The best order of 6 unequal ions in a quartic well

6 classical particles move on the x axis: 5 of kind A (charge q = 2, trap energy 0.5x⁴) and 1 of kind B (charge q = 9, trap energy 2.25x⁴). A pair at distance r adds qq′/r. Find the order in the ground state, and enclose its energy E₀.

Bounds, including the cost of other orders, are rounded outwards (lower ones down, upper ones up), and the closest rival's energy down and its slack up. Percentages come from the printed bounds.

In a fixed order each pair energy is convex in x′ − x, so it lies above its tangent at trial positions, a constant force qq′/r². The particles then decouple. With G the net force on one from the others, minimizing qx⁴/4 − Gx gives E ≥ E_trial − Σ [qx⁴/4 − Gx + ¾(G⁴/q)^(1/3)] for that whole order. Take AAAAAB at −2.09, −1.5, −0.93, −0.33, 0.31, 1.44. For each later particle, a row gives the distance, the pair energy and the force on that particle.
A₁ | 0.59, 6.7797, 11.491 | 1.16, 3.4483, 2.973 | 1.76, 2.2727, 1.291 | 2.4, 1.6667, 0.694 | 3.53, 5.0992, 1.445
A₂ | 0.57, 7.0175, 12.311 | 1.17, 3.4188, 2.922 | 1.81, 2.2099, 1.221 | 2.94, 6.1224, 2.082
A₃ | 0.6, 6.6667, 11.111 | 1.24, 3.2258, 2.601 | 2.37, 7.5949, 3.205
A₄ | 0.64, 6.25, 9.766 | 1.77, 10.1695, 5.745
A₅ | 1.13, 15.9292, 14.097
particle | G | qx³ | slack
A₁ | −17.894 | −18.259 | 0.0025
A₂ | −7.045 | −6.75 | 0.0032
A₃ | −1.633 | −1.609 | 5.7×10⁻⁵
A₄ | −0.187 | −0.072 | 0.0079
A₅ | 0.185 | 0.06 | 0.010
B₆ | 26.574 | 26.874 | 0.00080
The rows' pair energies sum to 19.2666 + 18.7686 + 17.4874 + 16.4195 + 15.9292, and the trap adds 22.1306. The minimum for AAAAAB is therefore in [109.977, 110.002].

trial for AAAAAB | lower | upper | gap/E₀
equal spacing 0.7 from −2.25, matched to the equilibrium | 39 | 117 | 71%
equilibrium rounded to 0.1 | 108.3 | 110.2 | 1.7%
equilibrium rounded to 0.01 | 109.977 | 110.002 | 0.023%
equilibrium rounded to 0.001 | 109.9986 | 110.0002 | 0.0015%

The closest rival, AAAABA, taken at −2.06, −1.46, −0.87, −0.23, 0.96, 2.04, has the unbalanced forces 0.142, −0.2, 0.02, 0.141, −0.262, 0.266, so it can't go below its energy less its slack, 110.911 − 0.067 = 110.844. Certifying all 3 orders (up to reflection) at their equilibria, in interval arithmetic, took under 0.01 s.
rank | order | spacings | E, at least
1 | AAAAAB | 0.58, 0.57, 0.60, 0.64, 1.13 | 110.0000
2 | AAAABA | 0.60, 0.59, 0.64, 1.19, 1.09 | 110.910
3 | AAABAA | 0.61, 0.62, 1.18, 1.09, 0.62 | 112.89
The first equilibrium's energy is at most 110.0001. So 110.0000 ≤ E₀ ≤ 110.0001, and the ground state is AAAAAB. Any inequivalent order costs at least 0.90 more, about 0.82% of E₀.